Ising model on the pyrochlore lattice, with J₁, J₂, Y and h

The infinite pyrochlore lattice has sites (0,0,0), (1,1,0), (1,0,1), (0,1,1), repeated with periods (2,2,0), (2,0,2) and (0,2,2), with metric R² = x² + y² + z². Each site has a spin σ = ±1, and H = Σ J σᵢσⱼ + Σ Y σᵢσⱼσₖσₗ − Σ h σᵢ, counting each pair once, with couplings labelled by symmetry class. Y acts on every image of the regular tetrahedron (0,0,0), (1,1,0), (1,0,1), (0,1,1) (1/2 per site).

class | R² | example | pairs per site
1 | 2 | (0,0,0) to (1,1,0) | 3
2 | 6 | (0,0,0) to (2,−1,1) | 6

Bound the ground-state energy per site, E₀, for (J₁, J₂, Y, h) = (4, −2, 1, 5), (4, 1, 1, 13), (3, −1, −1, 12), (−5, 5, −1, 20) and (−5, 2, 2, 10).

With spatial averages M = ⟨σ⟩, C = ⟨σᵢσⱼ⟩ and U = ⟨σᵢσⱼσₖσₗ⟩, the energy per site is E = 3J₁C₁ + 6J₂C₂ + (1/2)YU − hM. An inequality that holds in every state of a small cluster can be averaged over all the cluster's symmetry images. That makes it a linear constraint on these moments in any configuration, periodic or not. Below, a, b, c, … are the values on a cluster's sites, in order, and brackets give the classes of their pairs. Each step adds a constraint that the last optimum violates, and minimizes E again. The steps were picked from a wider search, with the final certificate known.

For (4, −2, 1, 5), E = −5M + 12C₁ − 12C₂ + (1/2)U. Term by term, E ≥ −59/2 at the moments (M, C₁, C₂, U) = (1, −1, 1, −1).
On the pair a (0,0,0), b (1,1,0) [in class 1], L₁ = ⟨(1−a)(1−b)⟩ = 1 − 2M + C₁ ≥ 0. It was −2 at the last optimum; now linear programming gives E ≥ −49/2 at (0, −1, 1, −1).
On the triangle a (0,0,0), b (1,1,0), c (2,−1,1) [ab in class 1; ac, bc in 2], ⟨(a+b−c)²⟩ = 3 + 2C₁ − 4C₂ ≥ 1, as the sum is odd, so L₂ = 1 + C₁ − 2C₂ ≥ 0. It was −2; now E ≥ −25/2 at (0, −1, 0, −1).
On (0,0,0), (1,1,0), (1,0,1) [all pairs in class 1], (a+b+c)² ≥ 1 gives L₃ = 1 + 3C₁ ≥ 0. It was −2; now E ≥ −61/6 at (1/3, −1/3, 1/3, −1).
On the regular tetrahedron a (0,0,0), b (1,1,0), c (1,0,1), d (0,1,1) [all pairs in class 1], ⟨(a+b+c+d−1)²⟩ = 5 − 8M + 12C₁ ≥ 1, so L₄ = 1 − 2M + 3C₁ ≥ 0. It was −2/3; now E ≥ −9 at (1/2, 0, 1/2, −1).
The certificate is E + 9 = (3/4)L₁ + 6L₂ + (7/4)L₄ + (1/2)(1 + U), in which no term is negative. From above, a search of periodic cells suggests σ = −1 only at (0,0,0), (3,2,1), (1,3,2), (2,1,3), with periods (4,0,0), (0,4,0), (0,0,4) (16-site cell). Per cell 24 of 48 and 24 of 96 pairs are antiparallel, which matches the optimum, so E₀ = −9.
Relative to the ordering energy (a uniformly random configuration’s energy minus this one’s), 9, the gap went 228%, 172%, 39%, 13%, 0, and dropping one constraint reopens it to 5.6% (L₁), 83% (L₂) or 13% (L₄). For general couplings the multipliers are (3h − 6J₁ − 6J₂)/4 on L₁, −3J₂ on L₂, (6J₁ + 6J₂ − h)/4 on L₄ and Y/2 on (1 + U). Varying h alone, the proof holds for 4 ≤ h ≤ 12.

For (4, 1, 1, 13), E = −13M + 12C₁ + 6C₂ + (1/2)U. With L₁ to L₄, E ≥ −13 at (1/2, 0, −1, −1).
On (2,2,0), (1,0,1), (3,1,2) [all pairs in class 2], (a+b+c)² ≥ 1 gives L₅ = 1 + 3C₂ ≥ 0. It was −2; now E ≥ −9 at (1/2, 0, −1/3, −1).
On the tetrahedron a (−1,−1,0), b (0,0,0), c (1,0,1), d (0,1,1) [ab, bc, bd, cd in 1; ac, ad in 2], ⟨(a+b+c+d−1)²⟩ = 5 − 8M + 8C₁ + 4C₂ ≥ 1, so L₆ = 1 − 2M + 2C₁ + C₂ ≥ 0. It was −1/3; now E ≥ −43/6 at (2/3, 1/3, −1/3, −1).
On (0,0,0), (2,−1,1) [in class 2], L₇ = ⟨(1−a)(1−b)⟩ = 1 − 2M + C₂ ≥ 0. It was −2/3; now E ≥ −7 at (1/2, 0, 0, −1).
The certificate is E + 7 = (1/2)L₄ + (21/4)L₆ + (3/4)L₇ + (1/2)(1 + U). Take σ = −1 only where x + y + z ≡ 0 mod 4 (4-site cell). Per cell 6 of 12 and 12 of 24 pairs are antiparallel, which matches the optimum, so E₀ = −7.
Relative to the ordering energy, 7, the gap went 86%, 29%, 2.4%, 0, and dropping one constraint reopens it to 17% (L₆) or 2.4% (L₇). Dropping just L₄ costs nothing. For general couplings the multipliers are (h − 12J₂)/2 on L₄, (6J₁ + 36J₂ − 3h)/4 on L₆, (3h − 6J₁ − 12J₂)/4 on L₇ and Y/2 on (1 + U). Varying Y alone, the proof holds for Y ≥ 0.

For (3, −1, −1, 12), E = −12M + 9C₁ − 6C₂ − (1/2)U. With L₁ to L₇, E ≥ −19/2 at (1, 1, 1, 1).
The certificate is E + 19/2 = 6L₁ + 3L₂ + (1/2)(1 − U). Take σ = +1 everywhere. Per cell 0 of 12 and 0 of 24 pairs are antiparallel, which matches the optimum, so E₀ = −19/2.
Relative to the ordering energy, 19/2, dropping one constraint reopens the gap to 25% (L₁) or 32% (L₂). For general couplings the multipliers are h/2 on L₁, (6J₁ − h)/2 on L₂, h − 6J₁ − 6J₂ on (1 − C₂) and −Y/2 on (1 − U). Varying h alone, the proof holds for 12 ≤ h ≤ 18.

For (−5, 5, −1, 20), E = −20M − 15C₁ + 30C₂ − (1/2)U. With L₁ to L₇, E ≥ −193/6 at (1/3, 1, −1/3, 1).
On (−1,−1,0), (0,0,0), (1,0,1) [ab, bc in 1; ac in 2], (a−b+c)² ≥ 1 gives L₈ = 1 − 2C₁ + C₂ ≥ 0. It was −4/3; now E ≥ −133/6 at (1/3, 1/3, −1/3, 1).
On a (4,0,0), b (1,1,0), c (2,2,0), d (1,0,1), e (3,1,2) [bc, bd in 1; ae, cd, ce, de in 2; ac, be in a further class 3, with R² = 8; ab, ad in a further class 4, with R² = 10], ⟨(a−b+2c+d+2e−2)²⟩ = 15 − 20M − 6C₁ + 20C₂ ≥ 1, so L₉ = 7 − 10M − 3C₁ + 10C₂ ≥ 0. It was −2/3; now E ≥ −125/6 at (4/15, 1/3, −1/3, 1).
On a (1,1,0), b (2,2,0), c (0,1,1), d (3,2,1), e (2,0,2), f (1,3,2), add these lines, whose means follow the arrows:
  −(a + b + c + d) − 2(e + f) → −8M
  −2(ab + ac + bd) → −6C₁
  3(ad + bc) + 2(ae + bf + cf + de) → 14C₂
  2ef − 2cd → 0, in class 4
Over 2⁶ states the least sum is −8, so L₁₀ = 4 − 4M − 3C₁ + 7C₂ ≥ 0. It was −2/5; now E ≥ −277/14 at (3/7, 3/7, −1/7, 1).
On a (2,1,−1), b (1,2,−1), c (0,0,0), d (1,1,0), e (2,2,0), f (1,0,1), g (0,1,1), add:
  4d − 2(a + b + c + e + f + g) → −8M
  ab + ae + be + cf + cg + fg − 3(ad + bd + cd + de + df + dg) → −12C₁
  2(ac + af + bc + bg + ef + eg) → 12C₂
  −(abde + cdfg) → −2U
Over 2⁷ states the least sum is −10, so L₁₁ = 5 − 4M − 6C₁ + 6C₂ − U ≥ 0. It was −8/7; now E ≥ −269/14 at (3/7, 3/7, −1/7, −1/7).
On a cluster of 9 sites, optimized weights (not listed), checked on all 2⁹ states, give L₁₂ = 127 − 140M − 102C₁ + 198C₂ − 3U ≥ 0. It was −32/7; now E ≥ −113/6 at (1/3, 1/9, −1/3, 1).
The certificate is E + 113/6 = (1/3)L₇ + (5/3)L₁₀ + (1/4)L₁₁ + (1/12)L₁₂. Take σ = −1 only where z ≡ 0 mod 3 (12-site cell). Per cell 16 of 36 and 48 of 72 pairs are antiparallel, which matches the optimum, so E₀ = −113/6.
Relative to the ordering energy, 113/6, the gap went 71%, 18%, 11%, 5.1%, 2.0%, 0, and dropping one constraint reopens it to 0.22% (L₁₀), 0.39% (L₁₁) or 2.0% (L₁₂). Dropping just L₇ costs nothing. The simpler choice of σ = −1 only where y ≡ 0, 3 mod 4 (8-site cell) has moments (0, 1/3, −1/3, 1), so the certificate's nonzero terms are L₇ = 2/3, L₁₀ = 2/3 and L₁₂ = 24, and it lies (1/3)·(2/3) + (5/3)·(2/3) + (1/12)·24 = 10/3 above the lower bound.

For (−5, 2, 2, 10), E = −10M − 15C₁ + 12C₂ + U. With L₁ to L₁₂, E ≥ −14 at (1, 1, 1, −1).
On the regular tetrahedron a (0,0,0), b (1,1,0), c (1,0,1), d (0,1,1), add:
  −(ab + ac + ad + bc + bd + cd) → −6C₁
  3abcd → 3U
Over 2⁴ states the least sum is −3, so L₁₃ = 1 − 2C₁ + U ≥ 0. It was −2; now E ≥ −464/37 at (17/37, 17/37, −3/37, −3/37).
On a cluster of 9 sites, optimized weights (not listed), checked on all 2⁹ states, give L₁₄ = 23 − 26M − 20C₁ + 30C₂ + U ≥ 0. It was −24/37; now E ≥ −25/2 at (1/2, 1/2, 0, 0).
The certificate is E + 25/2 = (39/32)L₇ + (95/64)L₁₁ + (155/64)L₁₃ + (1/16)L₁₄. Take σ = −1 only at (0,0,0), (3,3,0), (3,0,3), (0,3,3), with periods (4,0,0), (0,4,0), (0,0,4) (16-site cell). Per cell 12 of 48 and 48 of 96 pairs are antiparallel, which matches the optimum, so E₀ = −25/2.
Relative to the ordering energy, 25/2, the gap went 12%, 0.32%, 0, and dropping one constraint reopens it to 2.7% (L₇), 12% (L₁₃) or 0.32% (L₁₄). Dropping just L₁₁ costs nothing. As U = −(9/16)L₇ − (17/32)L₁₁ + (11/32)L₁₃ + (1/8)L₁₄, any configuration within ε of E₀ has −(6/13)ε ≤ U ≤ 2ε.

The searches whose results were kept took 2 s.